Dicke model of 5 + 4 qubits with a direct dipole coupling

Qubits with Pauli matrices X, Y, Z form groups of N = 5 and 4, and Σₛ sums over group s. They couple to an untruncated mode through q = a + a† and yₛ = ΣₛXᵢ/√Nₛ. In units of a's quantum,
H = a†a + 0.5Σ₁Zᵢ + Σ₂Zᵢ + 0.5qy₁ + 0.25qy₂ + 0.1y₂².
Enclose the ground energy E over all spin sectors, and ⟨q²⟩.

Bounds are rounded outwards (lower ones down, upper ones up), and product states' energies are rounded up. Gaps come from the printed numbers.

With |A|² = A†A, a†a = |a − a†|²/4 + q²/4 − 1/2, so the commuting coordinates x = (q, y₁, y₂) have the potential xᵀKx/4, with K = [1, 1, 0.5; 1, 0, 0; 0.5, 0, 0.4]. The qubits' splittings are Δ = 1, 2. If each group were an oscillator (Holstein–Primakoff), the squared frequencies would be the eigenvalues of diag(1, 1, 2)(K + diag(0, 1, 2)), so z³ − 6.8z² + 9.1z + 0.5 = 0 and z ≈ −0.0528, 1.92, 4.94. A negative root means that ⟨X⟩ = 0 is unstable at large N, so there is no estimate. A product state with ⟨X⟩ = 0.452, 0.122, and each mode in its best Gaussian state, gives E ≤ −6.416. Ritz's method on 930 permutation-symmetric states about ⟨X⟩ = 0 gives E ≤ −6.630, a gain of C ≈ 0.214.

From below, subtract |A|²/4 for one operator A on each mode and each qubit, as if the ground state were a Gaussian in x.
For a: A = (a − a†) + 0.8q + 0.66y₁ + 0.178y₂. Its commutator leaves (0.8 − 1)/2 = −0.1.
For a qubit of group 1: A = −icY + 1.11(X − y₁/√5) + (0.546q + 0.889y₁ − 0.034y₂)/√5. Its own X has the weight 1.11 + (0.889 − 1.11)/5 = 1.0658, so c = 1/1.0658 ≈ 0.93826 makes the commutator supply 0.5Z. In the sum over the group, Σ(X − y/√N)² = N − y² and its cross terms cancel, so the group costs 5(c² + 1.11²)/4 ≤ 2.641.
For a qubit of group 2: A = −icY + 1.393(X − y₂/√4) + (0.247q − 0.057y₁ + 1.518y₂)/√4. Its own X has the weight 1.393 + (1.518 − 1.393)/4 = 1.42425, so c = 2/1.42425 ≈ 1.4042, and the cost is 4(c² + 1.393²)/4 ≤ 3.913.
Let W's rows be the linear forms in x that end each A. What is left of K is
K + diag(0, 1.11², 1.393²) − WᵀW = [0.000875, 0.000685, 0.001218; 0.000685, 0.00293, −0.000728; 0.001218, −0.000728, 0.003285].
That is positive semidefinite, with the nonzero pivots 8.8e-4, 0.0024, 4.1e-4, so E ≥ −0.1 − 2.641 − 3.913 = −6.654.

With more digits, and with parts of W left out:
restriction | lower bound | gap/C | time
no x in the mode's A (adiabatic) | −6.920 | 1.4 | 10 ms
W diagonal | −7.586 | 4.5 | 10 ms
no q in the qubits' A | −6.829 | 0.93 | 10 ms
no y in the mode's A | −6.814 | 0.86 | 10 ms
no restriction | −6.652 | 0.10 | 10 ms

Re-optimized squares give H + 0.05q² ≥ −6.541 and H − 0.05q² ≥ −6.858. Subtracting E ≤ −6.63 and dividing shows 1.78 ≤ ⟨q²⟩ ≤ 4.56 in the ground state, where a's vacuum has 1.

With one thing changed, and C taken afresh in each row:
change | product state's ⟨X⟩ | its energy | oscillator estimate | E | gap/C
mode–qubit couplings × 0.25 | 0, 0 | −6.400000 | −6.413683 | [−6.412721, −6.412709] | 9.4e-4
× 0.5 | 0, 0 | −6.40000 | −6.44387 | [−6.44265, −6.44247] | 0.0042
× 0.75 | 0, 0 | −6.4000 | −6.5091 | [−6.5045, −6.5027] | 0.018
× 1.5 | 0.936, 0.551 | −7.959 | unstable | [−8.155, −8.013] | 2.6
× 2 | 0.983, 0.81 | −11.556 | unstable | [−11.696, −11.582] | 4.4
each N × 4 | 0.445, 0.116 | −25.961 | unstable | [−26.233, −26.194] | 0.17
each N × 20 | 0.444, 0.115 | −130.202 | unstable | [−130.490, −130.385] | 0.57